An angle-dependent inverse-square term in three dimensions

(a) In polar coordinates in three dimensions, let K = −∇² + 4r² + V(θ)/r² with V = −2 cos θ + cos²θ (ħ²/2m = 1). Decide whether K is bounded below on states with L_z = 2, and if so enclose its lowest energy E₀ there.
(b) As in (a), with V = −4 cos θ + cos²θ.
(c) As in (a), with V = −6 cos θ + cos²θ.

Bounds are rounded outwards (lower ones down, upper ones up). Gaps and percentages come from the rounded numbers as printed.

(a) Let Λ be the lowest level with L_z = 2 of the angular operator H = L² + V. The radial problem has Λ/r², so by Hardy's inequality K is bounded below in this sector if Λ > −1/4, and not if Λ < −1/4. Writing ψ = f(θ) sin²θ e^(2iϕ) turns H into −Δ + V on f, where Δf = f″ + 5f′ cot θ, with weight sin⁵θ, and V gains the constant 6. With c = cos θ ∈ [−1, 1] and the constant 6 included, V = c² − 2c + 6.

For real W(θ), integrating ‖f′ + Wf‖² by parts gives H = A†A + U, with A = d/dθ + W and U = V + div W − W², where div W = W′ + 5W cot θ. As A†A ≥ 0, Λ ≥ inf U, and a number lies under U if the difference can be written with no negative term. With W = a sin θ, U = (a² + 1)c² + (6a − 2)c + 6 − a², and inf U is largest near a = 0.298. For W = (1/4) sin θ,
  div W = 3c/2 and W² = 1/16 − c²/16
  U = 17c²/16 − c/2 + 95/16
  U − 47/8 = 17c²/16 − c/2 + 1/16 = (c − 1/4)² + c²/16 ≥ 0
so Λ ≥ 47/8 = 5.875.

Take f = 1 + c/3, so that f′ = −(1/3) sin θ. Averaging over the normalized measure, ⟨cⁿ⁺²⟩/⟨cⁿ⟩ = (n + 1)/(n + 7) and odd moments vanish, so ⟨c²⟩ = 1/7 and ⟨c⁴⟩ = 1/21. Then
  norm = ⟨c²/9 + 2c/3 + 1⟩ = 1/63 + 1 = 64/63
  kinetic = ⟨−c²/9 + 1/9⟩ = −1/63 + 1/9 = 2/21
  potential = ⟨c⁴/9 + 4c³/9 + c²/3 + 2c + 6⟩ = 1/189 + 1/21 + 6 = 1144/189
and Λ ≤ (2/21 + 1144/189)/(64/63) = 581/96 < 6.0521.

So K is bounded below in this sector. Its Friedrichs extension has E₀ = 4(1 + √(Λ + 1/4)), which increases with Λ: E₀ ≥ 4(1 + √(49/8)) = 4 + 7√2 > 13.8994 and E₀ ≤ 4(1 + √(605/96)) = 4 + 11√30/6 < 14.0416.

So 13.8994 ≤ E₀ ≤ 14.0416, a gap of 1.0% of E₀ itself. Numerically (uncertified) E₀ ≈ 14.04120. On the same scale the lower bound misses it by 1.0%, and the upper by 0.0028%.

(b) With c = cos θ ∈ [−1, 1] and the constant 6 included, V = c² − 4c + 6.

With W = a sin θ, U = (a² + 1)c² + (6a − 4)c + 6 − a², and inf U is largest near a = 0.583. For W = (3/5) sin θ,
  div W = 18c/5 and W² = 9/25 − 9c²/25
  U = 34c²/25 − 2c/5 + 141/25
  U − 28/5 = 34c²/25 − 2c/5 + 1/25 = (c − 1/5)² + 9c²/25 ≥ 0
so Λ ≥ 28/5 = 5.6.

Take f = 1 + 2c/3, so that f′ = −(2/3) sin θ. Averaging over the normalized measure, ⟨cⁿ⁺²⟩/⟨cⁿ⟩ = (n + 1)/(n + 7) and odd moments vanish, so ⟨c²⟩ = 1/7 and ⟨c⁴⟩ = 1/21. Then
  norm = ⟨4c²/9 + 4c/3 + 1⟩ = 4/63 + 1 = 67/63
  kinetic = ⟨−4c²/9 + 4/9⟩ = −4/63 + 4/9 = 8/21
  potential = ⟨4c⁴/9 − 4c³/9 − 5c²/3 + 4c + 6⟩ = 4/189 − 5/21 + 6 = 1093/189
and Λ ≤ (8/21 + 1093/189)/(67/63) = 1165/201 < 5.797.

So K is bounded below in this sector. Its Friedrichs extension has E₀ = 4(1 + √(Λ + 1/4)), which increases with Λ: E₀ ≥ 4(1 + √(117/20)) = 4 + 6√65/5 > 13.674 and E₀ ≤ 4(1 + √(4861/804)) = 4 + 2√977061/201 < 13.836.

So 13.674 ≤ E₀ ≤ 13.836, a gap of 1.2% of E₀ itself. Numerically (uncertified) E₀ ≈ 13.8302. On the same scale the lower bound misses it by 1.1%, and the upper by 0.042%.

(c) With c = cos θ ∈ [−1, 1] and the constant 6 included, V = c² − 6c + 6.

With W = (bc + a) sin θ, U = b²c⁴ + 2abc³ + (a² − b² + 7b + 1)c² + (−2ab + 6a − 6)c − a² − b + 6, and inf U is largest near a = 0.925 and b = −0.201. For W = (23/25 − 39c/200) sin θ,
  div W = −273c²/200 + 138c/25 + 39/200 and W² = −1521c⁴/40000 + 897c³/2500 − 6467c²/8000 − 897c/2500 + 529/625
  U = 1521c⁴/40000 − 897c³/2500 + 3547c²/8000 − 303c/2500 + 26743/5000
  U − 5465/1024 = (c − 1/6)²[(1 − c)(3081/10000 − 1521c/40000) + 603/32000] + (1/384)(1 − c) ≥ 0
so Λ ≥ 5465/1024 > 5.3369.

Take f = 1 + 9c/10 + 3c²/10, so that f′ = (−3c/5 − 9/10) sin θ. Averaging over the normalized measure, ⟨cⁿ⁺²⟩/⟨cⁿ⟩ = (n + 1)/(n + 7) and odd moments vanish, so ⟨c²⟩ = 1/7, ⟨c⁴⟩ = 1/21 and ⟨c⁶⟩ = 5/231. Then
  norm = ⟨9c⁴/100 + 27c³/50 + 141c²/100 + 9c/5 + 1⟩ = 3/700 + 141/700 + 1 = 211/175
  kinetic = ⟨−9c⁴/25 − 27c³/25 − 9c²/20 + 27c/25 + 81/100⟩ = −3/175 − 9/140 + 81/100 = 51/70
  potential = ⟨9c⁶/100 − 129c⁴/100 − 171c³/50 − 67c²/50 + 24c/5 + 6⟩ = 3/1540 − 43/700 − 67/350 + 6 = 1581/275
and Λ ≤ (51/70 + 1581/275)/(211/175) = 24939/4642 < 5.3725.

So K is bounded below in this sector. Its Friedrichs extension has E₀ = 4(1 + √(Λ + 1/4)), which increases with Λ: E₀ ≥ 4(1 + √(5721/1024)) = 4 + √5721/8 > 13.4546 and E₀ ≤ 4(1 + √(52199/9284)) < 13.4847.

So 13.4546 ≤ E₀ ≤ 13.4847, a gap of 0.22% of E₀ itself. Numerically (uncertified) E₀ ≈ 13.48294. On the same scale the lower bound misses it by 0.21%, and the upper by 0.013%.